A lower bound worked in full for H₂BO⁻, (4e, 4o)

The model geometry is planar C2v, with these bond lengths in Å: B–O 1.28; each B–H 1.28. Angle: H1–B–H2 111°. H is the Coulomb Hamiltonian of 4 electrons in the 4 natural orbitals of a ¹A₁ CASSCF/cc-pVDZ solution, with 6 inner orbitals (4 a₁, 2 b₂) kept full.

Orbitals (C2v labels; main atomic weights):
1 (a₁): σ(B–O); O 2p 69%, B 2p 18%
2 (b₁): π(B–O); O 2p 73%, B 2p 27%
3 (b₁): π*(B–O); B 2p 63%, O 2p 25%, non-valence 12%
4 (a₁): σ*(B–O); B 2s 28%, B 2p 25%, O 2p 14%, non-valence 20%

With E_pq = Σ_σ a†_pσ a_qσ, and leaving out the constant energy of the nuclei and inner orbitals, H = Σ h_pq E_pq + ½ Σ (pq|rs)(E_pq E_rs − δ_qr E_ps). The integrals below, rounded to whole millihartrees (mEh), define this finite model, whose lower bounds say nothing about the continuum. Those not related to them by permutation symmetry are zero.
h₁₁ = −2474, h₂₂ = −1926, h₃₃ = −1335, h₄₄ = −1128, h₁₄ = −380, h₂₃ = 457
(11|11) = 809, (22|22) = 580, (33|33) = 545, (44|44) = 748, (11|22) = 605, (11|33) = 573, (11|44) = 750, (22|33) = 540, (22|44) = 582, (33|44) = 580
(12|12) = 49, (13|13) = 21, (14|14) = 186, (23|23) = 167, (24|24) = 31, (34|34) = 52
(11|14) = 149, (11|23) = −149, (12|13) = −7, (12|24) = 4, (12|34) = −44, (13|24) = −25, (13|34) = 2, (14|22) = 116, (14|23) = −138, (14|33) = 93, (14|44) = 129, (22|23) = −160, (23|33) = −128, (23|44) = −127, (24|34) = 1

Enclose its lowest singlet energy E by a trial state and a certificate short enough to check.

Energy bounds are rounded outwards (lower ones down, upper ones up), and floors on eigenvalues and the certificate's constant are rounded down. Gaps come from the printed energies.

The determinant Φ with occupations |2200⟩ has E₀ = 2h₁₁ + 2h₂₂ + (11|11) + (22|22) + 4(11|22) − 2(12|12) = −5089. These orthogonal functions have its spin:
E₃₂E₄₁Φ, with squared norm 4 and coupling to Φ −2(13|24) + 4(14|23) = −502
E₃₂²Φ/2, with coupling to Φ (23|23) = 167, lies −2h₂₂ + 2h₃₃ − (22|22) + (33|33) − 4(11|22) + 4(11|33) + 2(12|12) − 2(13|13) = 1075 above it
E₄₁²Φ/2, with coupling to Φ (14|14) = 186
On Φ and these, H − E₀ has the lower triangle [0; −502, 8530; 167, −464, 1075; 186, −464, 0, 2575]. The coefficients 1, 0.05, −0.13, −0.06 give E ≤ −5089 − 58.3615/1.0305 ≤ −5145.63. Full CI, which is numerically exact, gives E ≤ −5149.089, so the correlation energy E₀ − E is 60.089 mEh.

On 4 electrons, H is a sum over pairs of K = (h + h′)/3 + v, where h and h′ act on the pair's two electrons and v is their repulsion. A singlet has on average 3 singlet and 3 triplet pairs. Each costs at least K's lowest eigenvalue for its spin (the D condition). The normalized pair 11 has 2×(−2474)/3 + 809 = −840.3, and 12 has (−2474 − 1926)/3 + 605 ± 49. Here are K's blocks, as rounded lower triangles, each with a floor on its eigenvalues that was proved by exact elimination.
Singlet 11, 14, 22, 23, 33, 44: [−840.3; 31.6, −264.7; 49.0, 5.7, −704.0; −9.9, −69.0, −10.8, −380.0; 21.0, 2.8, 167.0, 34.4, −345.0; 186.0, 3.3, 31.0, 1.4, 52.0, −4.0] ≥ −892.3
Singlet 12, 13, 24, 34: [−812.7; −3.7, −675.7; −6.7, −182.0, −405.0; −163.0, −31.7, 26.3, −189.0] ≥ −854.0
Triplet 12, 13, 24, 34: [−910.7; 10.3, −717.7; 14.7, 94.0, −467.0; 113.0, 35.7, 24.3, −293.0] ≥ −931.0
Triplet 14, 23: [−636.7; −19.0, −714.0] ≥ −718.5
So E ≥ −3×892.3 − 3×931.0 = −5469.9, a gap of 534% of the correlation energy.

Holes give the Q condition. The full shell has the Fock elements F₁₁ = −2474 + 809 + 2×605 − 49 + 2×573 − 21 + 2×750 − 186 = 1935, F₂₂ = −1926 + 580 + 2×605 − 49 + 2×540 − 167 + 2×582 − 31 = 1861, F₃₃ = −1335 + 545 + 2×573 − 21 + 2×540 − 167 + 2×580 − 52 = 2356, F₄₄ = −1128 + 748 + 2×750 − 186 + 2×582 − 31 + 2×580 − 52 = 3175, F₁₄ = 310 and F₂₃ = −377, and the energy tr(h + F) = 2464. Its 4 holes have −F for h and the same repulsion, and form 3 singlet and 3 triplet pairs.
Singlet 11, 14, 22, 23, 33, 44: [−481.0; 64.6, −767.3; 49.0, 5.7, −660.7; −9.9, −69.0, −48.6, −698.7; 21.0, 2.8, 167.0, −3.3, −1025.7; 186.0, 36.3, 31.0, 1.4, 52.0, −1368.7] ≥ −1412.7
Singlet 12, 13, 24, 34: [−611.3; −30.3, −836.3; 16.7, −182.0, −1065.7; −163.0, −8.3, −0.3, −1211.7] ≥ −1253.8
Triplet 12, 13, 24, 34: [−709.3; −16.3, −878.3; −8.7, 94.0, −1127.7; 113.0, 12.3, −2.3, −1315.7] ≥ −1336.7
Triplet 14, 23: [−1139.3; −19.0, −1032.7] ≥ −1142.7
So E ≥ 2464 − 3×1412.7 − 3×1336.7 = −5784.2, a gap of 1057%.

Subtracting squares first does better. Let γ_pq = ⟨E_pq⟩ and Γ_pq,rs = Σ_στ ⟨a†_pσ a†_qτ a_sτ a_rσ⟩ = Γ_qp,sr = Γ_rs,pq in a real state, so that ⟨H⟩ = Σ h_pq γ_pq + ½ Σ (pr|qs) Γ_pq,rs. ‖B‖² is ⟨B†B⟩ summed over any spin components, P†_pq = a†_p↑a†_q↓ + a†_q↑a†_p↓ (one term if p = q), and σ_pq = a†_p σ a_q with Pauli's matrices.
s₁ = ‖E₁₄ − 0.52E₂₃ − 0.18E₃₂ + 0.12E₄₁‖² = 0.0144γ₁₁ + 0.0324γ₂₂ + 0.2704γ₃₃ + γ₄₄ + 1.0144Γ₁₄,₄₁ + 0.3028Γ₂₃,₃₂ + 0.24Γ₁₁,₄₄ − 0.4848Γ₁₂,₄₃ − 1.0832Γ₁₃,₄₂ + 0.1872Γ₂₂,₃₃
s₂ = ‖E₁₂ − 0.67E₄₃ − 0.25E₁₃‖² = γ₂₂ + 0.5114γ₃₃ − 0.5γ₂₃ + Γ₁₂,₂₁ + 0.0625Γ₁₃,₃₁ + 0.4489Γ₃₄,₄₃ − 0.5Γ₁₂,₃₁ − 1.34Γ₁₃,₂₄ + 0.335Γ₁₃,₃₄
s₃ = ‖P†₂₂ + 0.82P†₁₁ + 0.15P†₃₃ + 0.09P†₄₄‖² = 1.703 − 0.6724γ₁₁ − γ₂₂ − 0.0225γ₃₃ − 0.0081γ₄₄ + 0.3362Γ₁₁,₁₁ + 0.5Γ₂₂,₂₂ + 0.01125Γ₃₃,₃₃ + 0.00405Γ₄₄,₄₄ + 0.82Γ₁₁,₂₂ + 0.123Γ₁₁,₃₃ + 0.0738Γ₁₁,₄₄ + 0.15Γ₂₂,₃₃ + 0.09Γ₂₂,₄₄ + 0.0135Γ₃₃,₄₄
s₄ = ‖P†₁₄ + 0.56P†₁₁ − 0.32P†₂₃ + 0.08P†₄₄‖² = 2.5248 − 1.3136γ₁₁ − 0.1024γ₂₂ − 0.1024γ₃₃ − 1.0064γ₄₄ − 1.28γ₁₄ + 0.1568Γ₁₁,₁₁ + Γ₁₄,₁₄ + Γ₁₄,₄₁ + 0.1024Γ₂₃,₂₃ + 0.1024Γ₂₃,₃₂ + 0.0032Γ₄₄,₄₄ + 1.12Γ₁₁,₁₄ − 0.3584Γ₁₁,₂₃ + 0.0448Γ₁₁,₄₄ − 0.64Γ₁₄,₂₃ − 0.64Γ₁₄,₃₂ + 0.16Γ₁₄,₄₄ − 0.0512Γ₂₃,₄₄
s₅ = ‖P†₁₁ − 0.82P†₂₂ − 0.07P†₃₃ + 0.05P†₄₄‖² = 1.6798 − γ₁₁ − 0.6724γ₂₂ − 0.0049γ₃₃ − 0.0025γ₄₄ + 0.5Γ₁₁,₁₁ + 0.3362Γ₂₂,₂₂ + 0.00245Γ₃₃,₃₃ + 0.00125Γ₄₄,₄₄ − 0.82Γ₁₁,₂₂ − 0.07Γ₁₁,₃₃ + 0.05Γ₁₁,₄₄ + 0.0574Γ₂₂,₃₃ − 0.041Γ₂₂,₄₄ − 0.0035Γ₃₃,₄₄
s₆ = ‖E₁₃ + 0.24E₁₂ − 0.02E₄₃‖² = 0.0576γ₂₂ + 1.0004γ₃₃ + 0.48γ₂₃ + 0.0576Γ₁₂,₂₁ + Γ₁₃,₃₁ + 0.0004Γ₃₄,₄₃ + 0.48Γ₁₂,₃₁ − 0.0096Γ₁₃,₂₄ − 0.04Γ₁₃,₃₄
s₇ = ‖σ₁₄ − 0.28σ₂₃ + 0.08σ₃₂ − 0.08σ₄₁‖² = 0.0192γ₁₁ + 0.0192γ₂₂ + 0.2352γ₃₃ + 3γ₄₄ − 2.0128Γ₁₄,₁₄ − 1.0064Γ₁₄,₄₁ − 0.1696Γ₂₃,₂₃ − 0.0848Γ₂₃,₃₂ + 0.48Γ₁₁,₄₄ − 0.4096Γ₁₂,₃₄ − 0.2048Γ₁₂,₄₃ + 1.1456Γ₁₃,₂₄ + 0.5728Γ₁₃,₄₂ + 0.1344Γ₂₂,₃₃
s₈ = ‖P†₂₃ − 0.88P†₂₂ − 0.3P†₁₄‖² = 2.9544 − 0.09γ₁₁ − 1.7744γ₂₂ − γ₃₃ − 0.09γ₄₄ + 1.76γ₂₃ + 0.09Γ₁₄,₁₄ + 0.09Γ₁₄,₄₁ + 0.3872Γ₂₂,₂₂ + Γ₂₃,₂₃ + Γ₂₃,₃₂ + 0.528Γ₁₄,₂₂ − 0.6Γ₁₄,₂₃ − 0.6Γ₁₄,₃₂ − 1.76Γ₂₂,₂₃
s₉ = ‖E₂₃ + 0.54E₁₄ + 0.07E₃₂ − 0.07E₄₁‖² = 0.0049γ₁₁ + 0.0049γ₂₂ + γ₃₃ + 0.2916γ₄₄ + 0.2965Γ₁₄,₄₁ + 1.0049Γ₂₃,₃₂ − 0.0756Γ₁₁,₄₄ − 0.0644Γ₁₂,₄₃ + 1.0702Γ₁₃,₄₂ + 0.14Γ₂₂,₃₃
s₁₀ = ‖P†₁₁ − 0.43P†₁₄ + 0.42P†₂₃ + 0.06P†₄₄‖² = 1.7262 − 1.1849γ₁₁ − 0.1764γ₂₂ − 0.1764γ₃₃ − 0.1885γ₄₄ + 0.9116γ₁₄ + 0.5Γ₁₁,₁₁ + 0.1849Γ₁₄,₁₄ + 0.1849Γ₁₄,₄₁ + 0.1764Γ₂₃,₂₃ + 0.1764Γ₂₃,₃₂ + 0.0018Γ₄₄,₄₄ − 0.86Γ₁₁,₁₄ + 0.84Γ₁₁,₂₃ + 0.06Γ₁₁,₄₄ − 0.3612Γ₁₄,₂₃ − 0.3612Γ₁₄,₃₂ − 0.0516Γ₁₄,₄₄ + 0.0504Γ₂₃,₄₄

In ⟨H⟩ − 460.2s₁ − 139.2s₂ − 126s₃ − 71s₄ − 70s₅ − 105.8s₆ − 65s₇ − 13.3s₈ − 149s₉ − 9s₁₀, these coefficients change:
constant: −1.703×126 − 2.5248×71 − 1.6798×70 − 2.9544×13.3 − 1.7262×9 ≥ −566.26
γ₁₁: −2474 − 0.0144×460.2 + 0.6724×126 + 1.3136×71 + 70 − 0.0192×65 + 0.09×13.3 − 0.0049×149 + 1.1849×9 ≈ −2222.76
γ₂₂: −1926 − 0.0324×460.2 − 139.2 + 126 + 0.1024×71 + 0.6724×70 − 0.0576×105.8 − 0.0192×65 + 1.7744×13.3 − 0.0049×149 + 0.1764×9 ≈ −1882.66
γ₃₃: −1335 − 0.2704×460.2 − 0.5114×139.2 + 0.0225×126 + 0.1024×71 + 0.0049×70 − 1.0004×105.8 − 0.2352×65 + 13.3 − 149 + 0.1764×9 ≈ −1775.42
γ₄₄: −1128 − 460.2 + 0.0081×126 + 1.0064×71 + 0.0025×70 − 3×65 + 0.09×13.3 − 0.2916×149 + 0.1885×9 ≈ −1751.1
γ₁₄: −760 + 1.28×71 − 0.9116×9 ≈ −677.32
γ₂₃: 914 + 0.5×139.2 − 0.48×105.8 − 1.76×13.3 ≈ 909.41
Γ₁₁,₁₁: 404.5 − 0.3362×126 − 0.1568×71 − 0.5×70 − 0.5×9 ≈ 311.51
Γ₁₂,₂₁: 49 − 139.2 − 0.0576×105.8 ≈ −96.29
Γ₁₃,₃₁: 21 − 0.0625×139.2 − 105.8 = −93.5
Γ₁₄,₁₄: 750 − 71 + 2.0128×65 − 0.09×13.3 − 0.1849×9 ≈ 806.97
Γ₁₄,₄₁: 186 − 1.0144×460.2 − 71 + 1.0064×65 − 0.09×13.3 − 0.2965×149 − 0.1849×9 ≈ −333.45
Γ₂₂,₂₂: 290 − 0.5×126 − 0.3362×70 − 0.3872×13.3 ≈ 198.32
Γ₂₃,₂₃: 540 − 0.1024×71 + 0.1696×65 − 13.3 − 0.1764×9 ≈ 528.87
Γ₂₃,₃₂: 167 − 0.3028×460.2 − 0.1024×71 + 0.0848×65 − 13.3 − 1.0049×149 − 0.1764×9 ≈ −138.72
Γ₃₃,₃₃: 272.5 − 0.01125×126 − 0.00245×70 ≈ 270.91
Γ₃₄,₄₃: 52 − 0.4489×139.2 − 0.0004×105.8 ≈ −10.53
Γ₄₄,₄₄: 374 − 0.00405×126 − 0.0032×71 − 0.00125×70 − 0.0018×9 ≈ 373.16
Γ₁₁,₁₄: 298 − 1.12×71 + 0.86×9 = 226.22
Γ₁₁,₂₂: 49 − 0.82×126 + 0.82×70 = 3.08
Γ₁₁,₂₃: −14 + 0.3584×71 − 0.84×9 ≈ 3.89
Γ₁₁,₃₃: 21 − 0.123×126 + 0.07×70 ≈ 10.4
Γ₁₁,₄₄: 186 − 0.24×460.2 − 0.0738×126 − 0.0448×71 − 0.05×70 − 0.48×65 + 0.0756×149 − 0.06×9 ≈ 39.1
Γ₁₂,₃₁: −14 + 0.5×139.2 − 0.48×105.8 ≈ 4.82
Γ₁₂,₃₄: −50 + 0.4096×65 ≈ −23.38
Γ₁₂,₄₃: −276 + 0.4848×460.2 + 0.2048×65 + 0.0644×149 ≈ −29.99
Γ₁₃,₂₄: −88 + 1.34×139.2 + 0.0096×105.8 − 1.1456×65 ≈ 25.08
Γ₁₃,₃₄: 4 − 0.335×139.2 + 0.04×105.8 = −38.4
Γ₁₃,₄₂: −276 + 1.0832×460.2 − 0.5728×65 − 1.0702×149 ≈ 25.8
Γ₁₄,₂₂: 8 − 0.528×13.3 ≈ 0.98
Γ₁₄,₂₃: −88 + 0.64×71 + 0.6×13.3 + 0.3612×9 ≈ −31.33
Γ₁₄,₃₂: −50 + 0.64×71 + 0.6×13.3 + 0.3612×9 ≈ 6.67
Γ₁₄,₄₄: 258 − 0.16×71 + 0.0516×9 ≈ 247.1
Γ₂₂,₂₃: −320 + 1.76×13.3 ≈ −296.59
Γ₂₂,₃₃: 167 − 0.1872×460.2 − 0.15×126 − 0.0574×70 − 0.1344×65 − 0.14×149 ≈ 28.34
Γ₂₂,₄₄: 31 − 0.09×126 + 0.041×70 = 22.53
Γ₂₃,₄₄: 2 + 0.0512×71 − 0.0504×9 ≈ 5.18
Γ₃₃,₄₄: 52 − 0.0135×126 + 0.0035×70 ≈ 50.54
Sharing each, unrounded, among its equal moments gives new integrals, and a new K.
Singlet 11, 14, 22, 23, 33, 44: [−858.83; 0.31, −851.10; 3.08, 0.69, −858.47; 2.75, −12.33, 4.63, −829.22; 10.40, 2.83, 28.34, 33.33, −641.79; 39.10, 15.08, 22.53, 3.66, 50.54, −421.09] ≥ −863.00
Singlet 12, 13, 24, 34: [−859.77; 4.98, −853.23; 7.11, 25.44, −598.25; −26.68, −39.09, 25.57, −606.04] ≥ −862.97
Triplet 12, 13, 24, 34: [−667.18; 0.16, −666.23; 0.89, −0.36, −660.25; 3.31, 0.69, 23.57, −584.98] ≥ −667.34
Triplet 14, 23: [−184.20; −19.00, −551.77] ≥ −552.75
So E ≥ −566.26 − 3×863.00 − 3×667.34 = −5157.28, a gap of 14%, and with the short trial state −5157.28 ≤ E ≤ −5145.63.

What each square buys, with the weights optimized afresh each time:
square | E ≥ with those up to it | E ≥ with all but it
s₁ | −5394 | −5295.0
s₂ | −5321.3 | −5296.0
s₃ | −5268.4 | −5258.9
s₄ | −5227.2 | −5190.4
s₅ | −5195.3 | −5188.9
s₆ | −5165.9 | −5189.8
s₇ | −5162.3 | −5163.5
s₈ | −5159.9 | −5161.1
s₉ | −5157.0 | −5159.9
s₁₀ | −5156.4 | −5157.0

A semidefinite program over all squares of aa, a†a† and a†a (DQG) certifies −5150.180 (a gap of 1.8%, in 0.06 s). Adding T1 and T2′, the sums of two squares of cubic operators whose three-electron terms cancel, gives −5149.135 (a gap of 0.077%, in 0.2 s).